Ten spin-½ bosons on Haldane's sphere at 2l = 8 with Coulomb repulsion, total spin 3

N = 10 spin-½ bosons share the 9 orbitals of one Landau level on a sphere, a finite shell with l = 4. That is the value 2l = N − 2 of the Moore–Read ν = 1 state. With n_m the number of pairs of angular momentum 2l − m (spin triplets for even m, singlets otherwise), and Haldane's pseudopotentials V_m as coefficients,
H = 0.9872 n₀ + 0.5085 n₁ + 0.3937 n₂ + 0.3394 n₃ + 0.308 n₄ + 0.2883 n₅ + 0.2757 n₆ + 0.2682 n₇ + 0.2647 n₈.
These are the rounded values for 1/r (in units of e²/εℓ) in the n = 0 Landau level, with r the chord in magnetic lengths ℓ and radius √4. There is no neutralizing background. Bound the lowest energy E with total spin S = 3.

Bounds are rounded outwards (lower ones down, upper ones up), and the certificate's constant down. Gaps come from the printed numbers.

The 9 numbers n_m ≥ 0 sum to 45, of which S(S + 1)/2 + 3N(N − 2)/8 = 36 are triplets. Spread evenly over the pair states they give 24.60, the mean energy of all 360,360 states with S = S_z = 3. The best S = 3 vector in 22,000 occupation states (2 s) gives E ≤ 19.44. Gaps to the upper bound are given as shares of the 5.16 gained below that mean.

Minimizing ⟨H⟩ over mean n_m, under conditions that every state obeys, bounds E from below. The rank-k density multipole has the square G_k = 10 + 2 Σ R_k(m) n_m ≥ 0, where the 6j symbol in R_k(m) = 9(−1)^m{4 4 8−m; 4 4 k} makes it a polynomial in x = (8 − m)(9 − m)/40 − 1: R₁ = x, R₂ = (120 x² + 3 x − 40)/77. The spin density gives G′_k = 30 + 2 (Σ_triplet − 3 Σ_singlet) R_k n_m ≥ 0.
With G₁ alone, the minimum 16.51 has n₂ = 305/11, n₃ = 9 and n₄ = 91/11, where R₁ ≈ 0.050, −0.250, −0.500 and G₁ = 0.
With G₁ and G₂ alone, the minimum 17.66 has n₀ ≈ 0.375, n₁ = 9, n₂ ≈ 25.45 and n₈ = 824/81, where R₂ ≈ 0.509, −0.255, −0.514, 1.000 and G₁ = G₂ = 0.
With G₁, …, G₃ alone, the minimum 18.67 has n₀ ≈ 2.80, n₁ = 9, n₂ ≈ 16.46, n₄ ≈ 7.30 and n₆ = 934/99, where R₃ ≈ 0.255, −0.509, −0.155, 0.474, −0.217 and G₁ = G₂ = G₃ = 0.
Each row gives the bound, and the multipole that its minimum violates most (relative to its constant term), both from unrounded n_m.
conditions | E ≥ | gap | worst multipole | time
G_k, k ≤ 1 | 16.51 | 57% | G₂ = −29 | <1 ms
G_k, k ≤ 2 | 17.66 | 34% | G₃ = −27 | 1 ms
G_k, k ≤ 3 | 18.67 | 15% | G′₁ = −8.8 | 1 ms
all G_k, G′_k | 18.73 | 14% | all ≥ 0 | 5 ms
Onsager's choice, subtracting the potential's own multipole expansion, gives 18.25 (gap 23%).

A rounded certificate for the full linear program subtracts
0.201 G₁ + 0.12 G₂ + 0.044 G₃ + 0.006 G′₁ + 0.041 (triplets − 36)
from H, leaving the constant −2.3540 and pair energies ≥ 0.4679. So E ≥ 45·0.4679 − 2.3540 ≥ 18.70. The best trial state's excess of 0.74 over that sits, by unrounded values, in G₃ (39%), G₂ (30%), G′₁ (15%), n₃ (8%) and n₈ (3%), with the other 5% in smaller terms. The unrounded certificate, which isn't printed, proves the stronger 18.73.

In all, 18.73 ≤ E ≤ 19.44, with the lower bound from the unrounded certificate.

The mean n_m at each optimum, and the structure factor from all the unrounded n_m (uncertified):
m | x | spread evenly | linear program | best trial
0 | 0.80 | 13.60 | 3.04 | 4.91
1 | 0.40 | 3.75 | 8.00 | 5.46
2 | 0.05 | 10.40 | 17.80 | 15.95
3 | −0.25 | 2.75 | 0 | 1.49
4 | −0.50 | 7.20 | 5.92 | 8.90
5 | −0.70 | 1.75 | 1.00 | 1.53
6 | −0.85 | 4.00 | 9.24 | 4.83
7 | −0.95 | 0.75 | 0 | 0.53
8 | −1.00 | 0.80 | 0 | 1.41
G_k/10 for k = 1, …, 8, linear program: 0, 0, 0, 1.07, 2.74, 1.17, 2.01, 2.03.
Best trial: 0.00, 0.18, 0.65, 1.53, 1.78, 1.96, 1.65, 1.80.

The same conditions, spin by spin:
S | E ≥ | E ≤
0 | 18.48 | 19.36
1 | 18.52 | 19.28
2 | 18.60 | 19.45
3 | 18.73 | 19.44
4 | 18.92 | 19.81
5 | 19.23 | 19.85
No spin is excluded for the ground state. A Zeeman term −B S_z forces S = 5 when B > 0.93.